Three charged spinless bosons on a sphere around a monopole

Three charged spinless bosons move on a continuous sphere of radius R = 8 bohr, pierced evenly by four flux quanta (all Landau levels, no Zeeman term). In units of R and ħ²/mR², and with kinetic momenta π, H = Σ½πᵢ² + ΣV over three pairs, with V = 8/r along the chord r. E is the lowest level with L = 0.

Bounds are rounded outwards (lower ones down, upper ones up). Gaps come from the printed numbers.

Shells l = 2, 3, 4, 5, … have energies 1, 4, 8, 13, … This symmetry first occurs in the configuration (2)³, and has 1, 1, 1, 1, 1, 1, 1, … multiplets at kinetic energies 3, 9, 10, 13, 16, 17, 18, … So r ≤ 2 gives E ≥ 3 + 3 × 4 = 15.

In Legendre polynomials 1/r = ΣPₖ and r = 4/3 − (4/5)P₁ − (4/21)P₂ − (4/45)P₃ − (4/77)P₄ − … By exchange symmetry and angular momentum J, that state and the first of some other symmetries have these numbers of pairs.
pair | J | ⟨1/r⟩ = ⟨P₀⟩ + ⟨P₁⟩ + … | ⟨r⟩ | L = 0 | L = 2 | L = 3 | L = 4
(2)², symmetric | 0 | 1 − 2/3 + 2/7 − 1/14 + 1/126 = 5/9 | 20/11 | 0 | 7/5 | 0 | 0
(2)², symmetric | 2 | 1 − 1/3 − 3/49 + 2/49 + 1/441 = 286/441 | 2600/1617 | 3 | 4/7 | 15/7 | 11/7
(2)², symmetric | 4 | 1 + 4/9 + 4/49 + 1/196 + 1/15876 ≈ 1.5312 | 0.96177 | 0 | 36/35 | 6/7 | 10/7
For L = 0, first order is 3 + 8 × (1.9456), so E ≤ 18.565. Bazley's V ≥ Π(ΠV⁻¹Π)⁻¹Π, with Π projecting on this configuration, puts 1/⟨r⟩ for ⟨1/r⟩, giving 3 + 8 × (1.8658) ≈ 17.926, but the untouched levels start at 9, so only that much is proved.

Projecting V + c on all products under a kinetic cut leaves the others above cut − 3c. For example 1/(V + 9.2) ≈ 0.0632 − 0.0191P₁ − 0.0105P₂ − 0.00662P₃ − … Against Rayleigh–Ritz there, relative to the Coulomb shift 15.3:
cut | multiplets | c | lower | upper | gap | time
16 | 4 | 0 | 16.000 | 18.315 | 15% | 30 ms
27 | 10 | 2.8 | 18.3007 | 18.3025 | 0.012% | 90 ms
46 | 24 | 9.2 | 18.30156 | 18.30184 | 0.0018% | 1.6 s
At the last cut c = 0 would give 18.30138. Altogether 18.30156 ≤ E ≤ 18.30184. In the trial state's main configurations, the projected (and trial) state has weight 0.970 (0.970) in (2)³, 0.025 (0.025) in (2)(3)², 0.003 (0.003) in (2)(3)(4) and 0.001 (0.001) in (2)²(4), and its pairs average P₁ ≈ −0.372 (−0.372), P₂ ≈ −0.069 (−0.069) and P₃ ≈ 0.081 (0.081).

The same method encloses those other symmetries' lowest levels.
symmetry | first in | first order | lowest level | against E
L = 2 | (2)³ | 3 + 8 × (0.7778 + 0.3706 + 1.5749) ≈ 24.786 | [19.8331, 19.8357] | 1.53126 to 1.53414 above
L = 3 | (2)³ | 3 + 8 × (1.3897 + 1.3125) ≈ 24.618 | [19.9326, 19.9345] | 1.63076 to 1.63294 above
L = 4 | (2)³ | 3 + 8 × (1.0191 + 2.1874) ≈ 28.652 | [21.5173, 21.5220] | 3.21546 to 3.22044 above